A ring of 17 squares around 1/2 of a flux quantum

· A B C D E
F G ○ ○ H ·
I J ○ K L ·
M N O P Q ·

A flux f = 1/2 threads the hole ○, and the lettered unit squares are field-free, with Neumann walls. Bound the lowest eigenvalue λ₁ of the continuum magnetic Laplacian.

Bounds, including those on the difference between two levels, are rounded outwards (lower ones down, upper ones up). Gaps and that difference come from the printed bounds.

For an upper bound, let ψ have constant modulus, and let its phase change only across the strips from the hole to the outside: B, C, H and O of length 1; FG, IJ, KL and KP of length 2. They cross at right angles in K, and add like resistors, to Σ1/length = 6, so λ₁ ≤ π²/(17×6) ≤ 0.0968.

From below, split ψ into its means on the squares and a remainder, which costs at least π². That gives 1/λ₁ ≤ 1/a + 1/π², where a is the lowest level of the squares' graph Laplacian, with the phase π on NO. Less 0.0476, that matrix has these Gaussian pivots:

square | neighbours | diagonal | pivot
A | B G | 1.9524 | 1.952
B | A C | 1.9524 | 1.440
C | B D | 1.9524 | 1.258
D | C E H | 2.9524 | 2.158
E | D | 0.9524 | 0.489
F | G I | 1.9524 | 1.952
G | A F J | 2.9524 | 1.573
H | D L | 1.9524 | 1.008
I | F J M | 2.9524 | 2.267
J | G I N | 2.9524 | 1.500
K | L P | 1.9524 | 1.952
L | H K Q | 2.9524 | 1.416
M | I N | 1.9524 | 1.269
N | J M O | 2.9524 | 0.714
O | N P | 1.9524 | 0.552
P | K O Q | 2.9524 | 0.893
Q | L P | 1.9524 | 0.0015

All 17 are positive, so a > 0.0476 and λ₁ ≥ 0.0473. On Crouzeix–Raviart triangles of diameter h:

h | edges | Liu's bound | linear Ritz | gap/Ritz | time
1 | 116 | 0.0529 | 0.0653 | 19% | 20 ms
1/2 | 436 | 0.0559 | 0.0609 | 8.2% | 30 ms
1/4 | 1688 | 0.0572 | 0.0593 | 3.5% | 70 ms
1/8 | 6640 | 0.05784 | 0.05863 | 1.3% | 0.3 s

Given Liu's bound on a higher level, Lehmann–Goerisch with quartic elements encloses two.

f | graph bound | given | λ₁ | λ₂ | strips' bound
1/12 | 0.00154 | λ₃ ≥ 0.327 | 0.001894 to 0.001895 | 0.1979 to 0.1980 | π²/3672 ≤ 0.00269
1/6 | 0.00620 | λ₃ ≥ 0.354 | 0.007555 to 0.007557 | 0.1734 to 0.1735 | π²/918 ≤ 0.0108
1/4 | 0.0138 | λ₃ ≥ 0.385 | 0.01690 to 0.01691 | 0.1454 to 0.1455 | π²/408 ≤ 0.0242
1/3 | 0.0243 | λ₃ ≥ 0.413 | 0.02977 to 0.02978 | 0.1179 to 0.1180 | 2π²/459 ≤ 0.0431
5/12 | 0.0372 | λ₃ ≥ 0.434 | 0.04558 to 0.04559 | 0.09292 to 0.09294 | 25π²/3672 ≤ 0.0672
1/2 | 0.0473 | λ₃ ≥ 0.442 | 0.05822 to 0.05823 | 0.07718 to 0.07719 | π²/102 ≤ 0.0968

At f = 1/2 they avoid crossing by 0.0189 to 0.0190, and the lower quartic state has these probabilities, in percent and uncertified:

   ·  4.7  1.9  0.2  0.4  0.6
 8.9  7.4    ○    ○  1.9    ·
10.0  9.5    ○  6.1  4.8    ·
10.7 10.2  9.0  7.3  6.4    ·